Moment hierarchy for the spin-1/2 Heisenberg model on the frustrated bilayer dice lattice, J = (1, 1, 1, 1)

Spins 1/2 sit on the infinite frustrated bilayer dice lattice. Its 2D cell has six sites (A1, A2, B1 to B4), and B1(−1,0) is B1 shifted by (−1,0) cells. Each cell's 27 bonds form four symmetry classes:
class 1, J₁ = 1: A1–B1, A1–B1(−1,0), A1–B1(−1,1), A1–B2, A1–B2(−1,0), A1–B2(0,−1), A2–B3, A2–B3(−1,0), A2–B3(0,−1), A2–B4, A2–B4(−1,0), A2–B4(−1,1) (in a layer, making separate nets)
class 2, J₂ = 1: B1–B4, B2–B3 (rungs, making dimers)
class 3, J₃ = 1: A1–A2 (rungs, making dimers)
class 4, J₄ = 1: A1–B3, A1–B3(−1,0), A1–B3(0,−1), A1–B4, A1–B4(−1,0), A1–B4(−1,1), A2–B1, A2–B1(−1,0), A2–B1(−1,1), A2–B2, A2–B2(−1,0), A2–B2(0,−1) (diagonals between the layers, making separate nets)
H = Σ J Sᵢ·Sⱼ counts each bond once, with ħ = 1. Bound the ground-state energy per site, e.

Bounds and proved ranges are rounded outwards (lower ends down, upper ends up), and a tiny safety margin can shift even round values. Gaps and percentages come from the printed numbers.

Let c₁, c₂, c₃, c₄ be the means of ⟨S·S⟩ over each class. Then e = 2c₁ + (1/3)c₂ + (1/6)c₃ + 2c₄. Squares give a first bound. Their four-spin terms cancel by S×S = iS, and an unbonded pair is given its extreme S·S.
Let S be A1's spin, and L₁ the sum over B1, B1(−1,0), B1(−1,1), B2, B2(−1,0), B2(0,−1), L₃ the spin of A2 and L₄ the sum over B3, B3(−1,0), B3(0,−1), B4, B4(−1,0), B4(−1,1). For U = −1.43 S − 0.14 L₁ − 0.5 L₃ − 0.14 L₄ + iS×(0.29 L₁ + L₃ + 0.29 L₄) and V = 0.72 + S·(0.29 L₁ + L₃ + 0.29 L₄),
  0 ≤ U†·U + V² = 2.052075 + 1.4821 S·L₁ + 3.73 S·L₃ + 1.4821 S·L₄ + 0.082675 L₁² + 0.575 L₁·L₃ + 0.16535 L₁·L₄ + L₃² + 0.575 L₃·L₄ + 0.082675 L₄².
On average S·L₁ = 6c₁, S·L₃ = c₃, S·L₄ = 6c₄, L₁² ≤ 12, L₁·L₃ = 6c₄, L₁·L₄ ≤ 7.5 + 6c₂, L₃² = 0.75, L₃·L₄ = 6c₁ and L₄² ≤ 12, so 12.3426 c₁ + 0.9921 c₂ + 3.73 c₃ + 12.3426 c₄ ≥ −6.0264.
Let S be B1's spin, and L₁ the sum over A1, A1(1,0), A1(1,−1), L₂ the spin of B4 and L₄ the sum over A2, A2(1,0), A2(1,−1). For U = −1.5 S − 0.22 L₁ − 0.5 L₂ − 0.22 L₄ + iS×(0.44 L₁ + L₂ + 0.44 L₄) and V = 0.75 + S·(0.44 L₁ + L₂ + 0.44 L₄),
  0 ≤ U†·U + V² = 2.25 + 2.2528 S·L₁ + 4S·L₂ + 2.2528 S·L₄ + 0.1936 L₁² + 0.88 L₁·L₂ + 0.3872 L₁·L₄ + L₂² + 0.88 L₂·L₄ + 0.1936 L₄².
On average S·L₁ = 3c₁, S·L₂ = c₂, S·L₄ = 3c₄, L₁² ≤ 3.75, L₁·L₂ = 3c₄, L₁·L₄ ≤ 1.5 + 3c₃, L₂² = 0.75, L₂·L₄ = 3c₁ and L₄² ≤ 3.75, so 9.3984 c₁ + 4c₂ + 1.1616 c₃ + 9.3984 c₄ ≥ −5.0328.
Multiplying by 0.1215 and 0.05319 and adding gives e ≥ −0.99991 + R, with the remainder R = 0.00048 c₁ + 0.00004 c₂ − 0.34832 c₃ + 0.00048 c₄ (rounded away from zero). Since c₁ ≥ −3/4, c₂ ≥ −3/4, c₃ ≤ 1/4 and c₄ ≥ −3/4, R ≥ −0.08783. So e ≥ −1.0878.

Any state bounds e from above. These repeat a unit along the given cell vectors, perhaps with commuting or disjoint gates on top, so that interval arithmetic can evaluate them on the infinite lattice.
optimized unit | repeated by | e ≤
six unentangled spins | (1,0) (0,1) | −0.875 + 10⁻⁶
six spins with 27 commuting gates exp(−iθSᶻSᶻ), one a bond, in local axes | (1,0) (0,1) | −0.9920
one 16-site and one 2-site cluster | (1,1) (1,−2) | −0.9470
one 16-site and one 2-site cluster joined by four 4-site gates | (1,1) (1,−2) | −0.9724

The matrix ⟨P†Q⟩ over any list of operators is positive semidefinite in every state. A ground state averaged over symmetries keeps its energy, so entries can be equated under translations and 24 point operations, and many vanish or coincide by spin symmetries and time reversal. Optimizing over the remaining entries, or moments, is a semidefinite program, whose dual certificate is verified in interval arithmetic. Lists are centred on A1 and B1, with 1 included, and reach is the sum of an operator's sites' distances from the centre, in bonds. For example, with A1, B1, A2 as sites 0 to 2, the matrix's real part, summed over components, includes
P \ Q | S₀ | S₁ | S₂ | iS₀×S₁ | iS₀×S₂
S₀ | 3/4 | c₁ | c₃ | −c₁ | −c₃
S₁ | c₁ | 3/4 | c₄ | c₁ | 0
S₂ | c₃ | c₄ | 3/4 | 0 | c₃
iS₀×S₁ | −c₁ | c₁ | 0 | 3/8 − (1/2)c₁ | (1/2)c₄
iS₀×S₂ | −c₃ | 0 | c₃ | (1/2)c₄ | 3/8 − (1/2)c₃

rung | operators added (how many at each centre) | moments | e ≥ | relative gap to −0.9920 | uncertified c₁, c₂, c₃, c₄ | seconds
1 | Sᵢ to reach 1 (14+8) | 12 | −2.6251 | 165% | −0.750, 0.750, 0.750, −0.750 | <0.1
2 | Sᵢ to reach 4 (86+98) | 78 | −2.6251 | 165% | −0.750, 0.750, 0.750, −0.750 | <0.1
3 | Sᵢ·Sⱼ on bonds to reach 2 (31+16) | 105 | −1.3751 | 39% | −0.375, 0.250, 0.250, −0.375 | <0.1
4 | Sᵢ×Sⱼ on bonds to reach 4 (85+88) | 432 | −1.0742 | 8.3% | −0.300, 0.250, 0.250, −0.300 | 0.6
5 | rank-2 SᵢSⱼ on bonds to reach 2 (31+16) | 432 | −1.0741 | 8.3% | −0.300, 0.250, 0.250, −0.300 | 0.5
6 | products of spins two steps apart to reach 3 (252+180) | 1370 | −1.0212 | 2.9% | −0.286, 0.250, 0.250, −0.286 | 3
7 | Sᵢ to reach 6 (182+200); Sᵢ·Sⱼ on bonds to reach 8 (331+337); Sᵢ×Sⱼ on bonds to reach 6 (199+181); rank-2 SᵢSⱼ on bonds to reach 6 (199+181) | 4419 | −1.0203 | 2.9% | −0.286, 0.250, 0.250, −0.286 | 49
Rank 2 is the symmetric traceless part of the tensor product, and pairs two steps apart get all three products. The levels of a twelve-arm star require 6c₁ + 6c₄ ≥ −3.5, but rungs 1, 2, 3, 4 and 5 have −9.000, −9.000, −4.500, −3.600 and −3.600. Rung 6 has −3.432.

Starting from rung 6's −1.0212, each group of operators is either dropped or extended by one shell, and the extensions' gains were used to choose rung 7:
operators | e ≥ if dropped | next reach (how many) | moments | e ≥ if extended
Sᵢ | −1.0392 | 5 (146+128) | 1404 | −1.0208
Sᵢ·Sⱼ on bonds | −1.0212 | 3 (79+76) | 1644 | −1.0212
Sᵢ×Sⱼ on bonds | −1.0340 | 5 (181+172) | 2414 | −1.0208
rank-2 SᵢSⱼ on bonds | −1.0212 | 3 (79+76) | 1644 | −1.0212
products of spins two steps apart | −1.0741 | not run | – | –
Dropping products of spins two steps apart costs most, 0.0529 or 181% of that rung's gap. Adding Sᵢ·Sⱼ on bonds gained 1.25 at first, but none of that is lost by dropping them now.

Rung 7 raises the −1.0878 worked out above to −1.0203, with a separate certificate that isn't printed. So −1.0203 ≤ e ≤ −0.9920, which is 0.1170 to 0.1453 below the unentangled state's −0.875. Diagonalizing 18 sites with periods (1,1) (1,−2) gives an uncertified −1.0417, which the lower bound rules out for the infinite lattice. Minimizing and maximizing a mean under rung 6 and e ≤ −0.9920 bounds it too.
symmetry-averaged mean | rung 7, uncertified | best trial state | proved range
c₁ | −0.286 | −0.279 | −0.314 to −0.239
c₂ | 0.250 | 0.250 | ≥ 0.143
c₃ | 0.250 | 0.250 | not run
c₄ | −0.286 | −0.279 | −0.314 to −0.239
S·S on A1–A1(1,0) (2 steps) | 0.217 | not run | 0.165 to 0.246
S·S on A1–A2(1,0) (2 steps) | 0.217 | not run | 0.163 to 0.245
S·S on A1–B1(0,1) (3 steps) | −0.221 | not run | −0.282 to −0.144
S·S on A1–B4(0,1) (3 steps) | −0.221 | not run | not run
S·S on A1–A1(1,1) (4 steps) | 0.203 | not run | not run

At other values of the spin S, rung 6 and a state with commuting gates, its repeating unit and angles chosen afresh for each row, give these bounds, beside the rung's uncertified means, all divided by S²:
S | e/S² ≥ | e/S² ≤ | relative gap | c₁ | c₂ | c₃ | c₄ | S·S on A1–A1(1,0)
1 | −3.7852 | −3.7282 | 1.5% | −1.07 | 1.00 | 1.00 | −1.07 | 0.93
3/2 | −3.6872 | −3.6508 | 1.0% | −1.05 | 1.00 | 1.00 | −1.05 | 0.95
2 | −3.6392 | −3.6126 | 0.74% | −1.03 | 1.00 | 1.00 | −1.03 | 0.97
5/2 | −3.6107 | −3.5898 | 0.58% | −1.03 | 1.00 | 1.00 | −1.03 | 0.97
3 | −3.5919 | −3.5747 | 0.48% | −1.02 | 1.00 | 1.00 | −1.02 | 0.98